Choosing N-representability conditions beyond P, Q and G: 6 electrons in 6 orbitals of the penta-2,4-dieniminium ion with its C4–C5–N–H13 dihedral at 30°

The penta-2,4-dieniminium ion (C₅H₈N⁺, SMILES C=C/C=C/C=[NH2+], with its heavy atoms numbered from the left), turned about its C5–N bond so that the dihedral C4–C5–N–H13 is 30° (from 0°). Bond lengths in Å: C1–C2 1.34; C3–C4 1.37; C4–C5 1.40; C5–N 1.30. We keep 6 electrons in 6 atom-centred combinations of RHF/6-31G orbitals, and freeze the other 38. They are 1 = p(C1), 2 = p(C2), 3 = p(C3), 4 = p(C4), 5 = p(C5), 6 = p(N).

H = Σ h_pq E_pq + ½ Σ (pq|rs)(E_pq E_rs − δ_qr E_ps), where E_pq = a_p†a_q + b_p†b_q, and a and b annihilate up and down electrons. Our bounds are for this finite model, defined by these rounded integrals, with h_pq = h_qp, (pq|rs) = (qp|rs) = (rs|pq) and all others zero. All energies are in millihartree.
h11 = −1276, h22 = −1525, h33 = −1636, h44 = −1725, h55 = −1722, h66 = −1856, h12 = −138, h13 = 9, h14 = −1, h15 = −2, h16 = 2, h23 = −121, h24 = 5, h26 = 1, h34 = −128, h35 = 9, h36 = −5, h45 = −125, h46 = 5, h56 = −118
(11|11) = 614, (11|22) = 329, (11|33) = 205, (11|44) = 139, (11|55) = 107, (11|66) = 87, (22|22) = 629, (22|33) = 320, (22|44) = 203, (22|55) = 138, (22|66) = 108, (33|33) = 638, (33|44) = 328, (33|55) = 207, (33|66) = 143, (44|44) = 623, (44|55) = 323, (44|66) = 210, (55|55) = 636, (55|66) = 344, (66|66) = 694
(12|12) = 5, (23|23) = 4, (34|34) = 5, (45|45) = 4, (56|56) = 4
(11|12) = −12, (11|14) = 4, (11|15) = 1, (11|16) = −2, (11|23) = −2, (11|24) = −1, (11|34) = −2, (11|36) = 1, (11|56) = −1, (22|12) = −13, (22|13) = 1, (22|23) = −7, (22|24) = 3, (22|25) = 2, (22|26) = −1, (22|34) = −4, (22|35) = −1, (22|36) = 1, (22|45) = −1, (22|56) = −1, (33|12) = −3, (33|14) = 1, (33|23) = −8, (33|24) = 1, (33|26) = −1, (33|34) = −11, (33|36) = 3, (33|45) = −2, (33|56) = −3, (44|12) = −2, (44|13) = −2, (44|14) = 4, (44|15) = −1, (44|23) = −3, (44|24) = 2, (44|34) = −10, (44|35) = 1, (44|45) = −8, (44|46) = 5, (44|56) = −5, (55|13) = −1, (55|15) = 1, (55|23) = −2, (55|25) = 2, (55|34) = −2, (55|45) = −9, (55|46) = 1, (55|56) = −9, (66|13) = −1, (66|15) = 2, (66|16) = −3, (66|23) = −1, (66|25) = 1, (66|26) = −2, (66|34) = −1, (66|35) = −3, (66|36) = 5, (66|45) = −6, (66|46) = 7, (66|56) = −9
(12|23) = 1, (34|45) = 1, (45|46) = −1, (46|56) = −1

How cheaply can we bound the energy E of the lowest singlet to within 0.4? The variational 2-RDM (two-electron reduced density matrix) lower bound, or bootstrap, is a semidefinite program. Its unknowns are the one- and two-body moments (expectation values), and it minimizes ⟨H⟩ under conditions that the true state meets. The moments that it finds, the minimizer, need not be those of any state. They can be taken real, and averaged over spin rotations. We start with the sum rules ⟨N⟩ = 6, ⟨E_pq N⟩ = 6⟨E_pq⟩ and ⟨S²⟩ = 0, and with ⟨O†O⟩ ≥ 0 for every O that removes two electrons (the P condition), adds two (Q) or moves one (G). At each step we try further conditions, going on to larger ones, up to a limit, if none gains much. We shortlist them by their results, and from that list keep the cheapest that meets the target, or else the cheapest that gains at least two thirds as much as the best.

For orbital 1, say, α1 = a1†a1, β1 = b1†b1, α1′ = 1 − α1, n1 = E11, q1 = n1 − 1, and S1 is its spin. A configuration lists the number of electrons in each orbital. The upper bound comes from a trial state, here the lowest singlet eigenvector, at −7277.994. Its main configurations, with their weights rounded down, are 111111 14.0%, 111102 13.8%, 110202 7.5%, 110112 5.9%, 110211 5.4%, 111012 4.3%. Numbers are computed in floating point unless they are called proved. Proved bounds are rounded outwards. Unproved energies and gains can be off by 1 in their last digit, as we round them so that they add up. Working uses the printed numbers, an expectation value given without working uses the unrounded moments, and a 0 may be a small number rounded.

Step 1. P, Q and G give −7286.499, which leaves a gap of 8.505. We show a few of the moments, rounded, in units of 10⁻⁴. We mostly pick ones that differ a lot from the trial state's, or that a test below depends on.
moment | meaning | trial state | minimizer
q2q3 | excess electrons in p(C2) times excess electrons in p(C3) | −953 | −1003
S1·S6 | spin correlation of p(C1) and p(N) | −226 | −370
S2·S3 | spin correlation of p(C2) and p(C3) | −929 | −1186
S2·S5 | spin correlation of p(C2) and p(C5) | −15 | 52
S4·S5 | spin correlation of p(C4) and p(C5) | −1321 | −1555
E32 | an electron from p(C2) to p(C3) | 4055 | 4224
E54 | an electron from p(C4) to p(C5) | 5205 | 5286
Against the trial state, the minimizer changes the terms of H that move no electrons by −16.63. Among the others, it saves most on moving an electron from p(C2) to p(C3) (−4.45), then an electron from p(C4) to p(C5) (−2.47).

To find the numbered tests, we scan thousands of simple inequalities at the minimizer, and pick a few that it breaks, favouring short ones with a large estimated gain.

Erdahl's T1 condition is ⟨O†O + OO†⟩ ≥ 0 for any sum O of products of three annihilators. The three-body terms cancel.
(1) This tests the amplitude for moving an electron from p(C2) to p(C4) with the T1 operators u = a1a2a3 and v = a1a3a4, writing (u,v) for ⟨u†v + vu†⟩.
(u,u) = ⟨α1α2α3 + α1′α2′α3′⟩ = ⟨1 − α1 − α2 − α3 + α1α2 + α1α3 + α2α3⟩ = 10000 − 4229 − 5058 − 3818 + 131 + 1666 + 1292 = −16, which is already impossible
(v,v) = ⟨α1α3α4 + α1′α3′α4′⟩ = ⟨1 − α1 − α3 − α4 + α1α3 + α1α4 + α3α4⟩ = 10000 − 4229 − 3818 − 5476 + 1666 + 2086 + 599 = 828
(u,v) = ⟨a4†a2 − a4†a2α1 − a4†a2α3⟩ = −195 − 459 − (−787) = 133
For O = 7u − v, (O,O) = 49(−16) + 828 − 14(133) = −1818, which is impossible. The trial state gives 77.

(2) X = α1 + α2 + α3 − 1 takes integer values, so X(X − 1) ≥ 0.
⟨½X(X − 1)⟩ = ⟨1 − α1 − α2 − α3 + α1α2 + α1α3 + α2α3⟩ = 10000 − 4229 − 5058 − 3818 + 131 + 1666 + 1292 = −16, which is impossible. The trial state gives 16.6. Mixing in 16/32.6 ≈ 49% of the trial state would repair it, so alone it can close at most that much of the gap.

T2 is like T1, but for products of a creator followed by two annihilators. Braces limit O to some orbitals. Three sets in braces give the orbitals for each of O's three factors. Doublet or quartet limits O to that spin. We can ask that a few orbitals have a positive reduced density matrix, with only the electron numbers and spins that the other orbitals can complete. Its higher moments are new unknowns, shared with any other condition on those orbitals.
A condition's cost is its number of Lagrange multipliers: one for an equation or inequality, and r(r + 1)/2 for each spin block with r rows, which makes 2034 for P, Q and G. Its least eigenvalue is that of its matrix at the current minimizer, in the moments' units, with a row for each distinct product of operators. Its gain is the rise in the bound when we add it and solve again. A density matrix has a row for each allowed state. Higher moments are chosen to make the least eigenvalue as large as possible, even where kept conditions share them.
To search for good orbitals for a type of condition, we estimate the gains of many choices, solve with up to three of the most promising, and list the best. Other candidates may just take the orbitals of a numbered test. In all we solve with 11 conditions, and list 7.
condition | cost | least eigenvalue | gain
(2) alone | 1 | – | 0.123
(1) with any coefficients | 3 | −36 | 0.700
T1 on {1}{3}{2,4} | 13 | −36 | 0.700
density matrix of {1,2,3} | 105 | −3.0 | 1.051
T1 on {3,4,5,6} | 220 | −72 | 3.241
quartet T2 on {1,4,5,6}†{3,5,6}{4,5,6} | 300 | −54 | 0.977
density matrices of {1,2,3}, {1,2,4} and {4,5,6} | 315 | −3.6 | 2.213
We keep T1 on {3,4,5,6}, and the gap falls to 5.264.

Step 2.
moment | meaning | trial state | minimizer
q1q6 | excess electrons in p(C1) times excess electrons in p(N) | −980 | −1123
S1·S6 | spin correlation of p(C1) and p(N) | −226 | −326
S2·S3 | spin correlation of p(C2) and p(C3) | −929 | −1098
E32 | an electron from p(C2) to p(C3) | 4055 | 4155
E54 | an electron from p(C4) to p(C5) | 5205 | 5261

(3) This tests the amplitude for moving an electron from p(C2) to p(C4) with the T1 operators u = a1a2a6, v = a1a2a5 and w = a1a4a6.
(u,u) = ⟨α1α2α6 + α1′α2′α6′⟩ = ⟨1 − α1 − α2 − α6 + α1α2 + α1α6 + α2α6⟩ = 132
(v,v) = ⟨α1α2α5 + α1′α2′α5′⟩ = ⟨1 − α1 − α2 − α5 + α1α2 + α1α5 + α2α5⟩ = 496
(w,w) = ⟨α1α4α6 + α1′α4′α6′⟩ = ⟨1 − α1 − α4 − α6 + α1α4 + α1α6 + α4α6⟩ = 1985
(u,v) = ⟨−a6†a5 + a6†a5α1 + a6†a5α2⟩ = −133
(u,w) = ⟨−a4†a2 + a4†a2α1 + a4†a2α6⟩ = 500
(v,w) = ⟨a4†a6†a5a2⟩ = −112
For O = 9u + 2v − 2w, (O,O) = 81(132) + 4(496) + 4(1985) + 36(−133) − 36(500) − 8(−112) = −1276, which is impossible. The trial state gives 2020. So alone it can close at most 1276/3296 ≈ 39% of the gap.

We solve with 9 conditions, and list 5.
condition | cost | least eigenvalue | gain
(3) alone | 1 | – | 0.066
T1 on {1,2,3} | 37 | −22 | 0.297
T1 on {1}{2,4}{5,6} | 46 | −18 | 0.094
density matrices of {1,2,3}, {1,2,4} and {4,5,6} | 315 | −3.2 | 0.687
quartet T2 on {1,3,4,5,6}†{1,3,4}{2,3,4} | 465 | −43 | 1.006
We keep the density matrices of {1,2,3}, {1,2,4} and {4,5,6}, and the gap falls to 4.577.

Step 3.
moment | meaning | trial state | minimizer
q4q6 | excess electrons in p(C4) times excess electrons in p(N) | 412 | 356
S1·S6 | spin correlation of p(C1) and p(N) | −226 | −378
S2·S3 | spin correlation of p(C2) and p(C3) | −929 | −1084
S4·S5 | spin correlation of p(C4) and p(C5) | −1321 | −1439
E32 | an electron from p(C2) to p(C3) | 4055 | 4174

(4) This tests the amplitude for moving an electron from p(C1) to p(C4) with the T1 operators u = a4a5a6, v = a1a5a6 and w = a1a3a6.
(u,u) = ⟨α4α5α6 + α4′α5′α6′⟩ = ⟨1 − α4 − α5 − α6 + α4α5 + α4α6 + α5α6⟩ = 16
(v,v) = ⟨α1α5α6 + α1′α5′α6′⟩ = ⟨1 − α1 − α5 − α6 + α1α5 + α1α6 + α5α6⟩ = 398
(w,w) = ⟨α1α3α6 + α1′α3′α6′⟩ = ⟨1 − α1 − α3 − α6 + α1α3 + α1α6 + α3α6⟩ = 1689
(u,v) = ⟨−a4†a1 + a4†a1α5 + a4†a1α6⟩ = 101
(u,w) = ⟨a4†a5†a3a1⟩ = 111
(v,w) = ⟨−a5†a3 + a5†a3α1 + a5†a3α6⟩ = 715
For O = 9u − 4v + w, (O,O) = 81(16) + 16(398) + 1689 − 72(101) + 18(111) − 8(715) = −1641, which is impossible. The trial state gives 828. So alone it can close at most 1641/2469 ≈ 66% of the gap.

T2′ extends T2 by letting each of its two squares add its own single annihilators, on any of the same orbitals, to O. Three-positivity is ⟨O†O⟩ ≥ 0 for every O with terms of degree one and three, with the three-body moments as new unknowns.
We solve with 21 conditions, and list 10.
condition | cost | least eigenvalue | gain
(4) alone | 1 | – | 0.154
T1 on {6}{1,4}{3,5} | 46 | −18 | 0.243
quartet T2 on {2,3,4,5,6}†{1,3}{2,3} | 120 | −30 | 0.245
T1 on {1,2,3,4} | 220 | −49 | 0.844
density matrices of {1,2,5}, {1,2,6} and {1,3,4} | 315 | 0.09 | 0.009
T2′ on {1,3,4}†{1,3}{2,3} | 480 | −12 | 0.113
quartet T2 on {1,2,3,4,5,6}†{1,3,4}{2,3,4} | 666 | −44 | 1.142
T1 on {1,2,3,4,5} | 875 | −72 | 2.184
three-positivity on {1,2,5} | 1094 | 1.5 | 0.000
T1 on {3,4}{1,2,3,5}{2,4,5,6} | 1126 | −65 | 2.143
We keep T1 on {1,2,3,4,5}, and the gap falls to 2.393.

Step 4.
moment | meaning | trial state | minimizer
S1·S6 | spin correlation of p(C1) and p(N) | −226 | −324
S2·S3 | spin correlation of p(C2) and p(C3) | −929 | −1000
S2·S6 | spin correlation of p(C2) and p(N) | 83 | 118
E32 | an electron from p(C2) to p(C3) | 4055 | 4121
E54 | an electron from p(C4) to p(C5) | 5205 | 5240
Against the trial state, the minimizer changes the terms of H that move no electrons by −3.22. Among the others, it saves most on moving an electron from p(C2) to p(C3) (−1.80), then an electron from p(C4) to p(C5) (−1.04).

We solve with 13 conditions, and list 7.
condition | cost | least eigenvalue | gain
quartet T2 on {1,3,5,6}†{1,5,6}{2,5,6} | 300 | −15 | 0.050
density matrices of {1,2,5}, {1,2,6}, {1,3,4} and {1,3,5} | 420 | 0.07 | 0.000
T1 on {2,3,4,5,6} | 875 | −34 | 0.624
T2′ on {3,4,5}†{4,6}{3,4,5,6} | 1110 | −14 | 0.242
all of T1 | 2695 | −54 | 1.506
T2′ on {4,5,6}†{3,4,6}{1,3,5,6} | 2863 | −28 | 0.457
T2′ on {3,4,5,6} | 2928 | −30 | 0.614
We keep all of T1, and the gap falls to 0.887.

Step 5.
moment | meaning | trial state | minimizer
S1·S5 | spin correlation of p(C1) and p(C5) | −125 | −152
S2·S3 | spin correlation of p(C2) and p(C3) | −929 | −970
S2·S5 | spin correlation of p(C2) and p(C5) | −15 | 9
E32 | an electron from p(C2) to p(C3) | 4055 | 4087
E54 | an electron from p(C4) to p(C5) | 5205 | 5216

We solve with 13 conditions, and list 9.
condition | cost | least eigenvalue | gain
density matrices of {1,2,5}, {1,2,6}, {1,3,4} and {1,3,5} | 420 | 0.05 | 0.000
T2′ on {1,3,4}†{1,2,3}{1,2,3} | 675 | −0.62 | 0.003
density matrix of {1,2,3,4} | 860 | −0.17 | 0.251
T1 on {2,3,4,5,6} | 875 | 0.10 | 0.000
quartet T2 on {1,2,4,5,6}†{1,2,4,5,6}{2,3,4,5,6} | 2850 | −5.6 | 0.119
quartet T2 | 4095 | −8.0 | 0.221
T2′ on {1,2,3,4,5,6}†{1,2,4,6}{1,2,4,6} | 6552 | −7.9 | 0.117
T2′ on {1,3,4,5,6} | 10455 | −12 | 0.314
T2′ on {1,2,3,4,5,6}†{1,2,3,4,5}{1,2,3,4,5} | 15033 | −17 | 0.683
The last addition has cut the gain of T1 on {2,3,4,5,6} from 0.624 to 0.000. We keep T2′ on {1,2,3,4,5,6}†{1,2,3,4,5}{1,2,3,4,5}, and the gap falls to 0.204.

These five additions cost 19138, and meet the target. Leaving out each addition in turn would lose 0.000, 0.000, 0.000, 0.075 and 0.683. So all of T1, the costliest that the target can spare, could now be dropped, which would save 2695 and leave a gap of 0.279. For comparison, P, Q and G would leave 0.906 with all of T1 at a cost of 2695, or 0.107 with all of T2′ at a cost of 30201.

For the conditions that we kept, the Lagrange multipliers write H as a constant plus terms with nonnegative expectation values (a sum-of-squares certificate, too long to print). Rounding them and the trial state, checking in exact arithmetic and rounding the result outwards proves −7278.198 ≤ E ≤ −7277.993.
Evaluating the certificate in the trial state shows where the remaining gap is, rounded so as to add up: 0.013 in P, 0.009 in Q, 0.016 in G, 0.002 in the density matrices of {1,2,3}, {1,2,4} and {4,5,6}, 0.042 in all of T1 and 0.122 in T2′ on {1,2,3,4,5,6}†{1,2,3,4,5}{1,2,3,4,5}. The other conditions have under 0.001 each.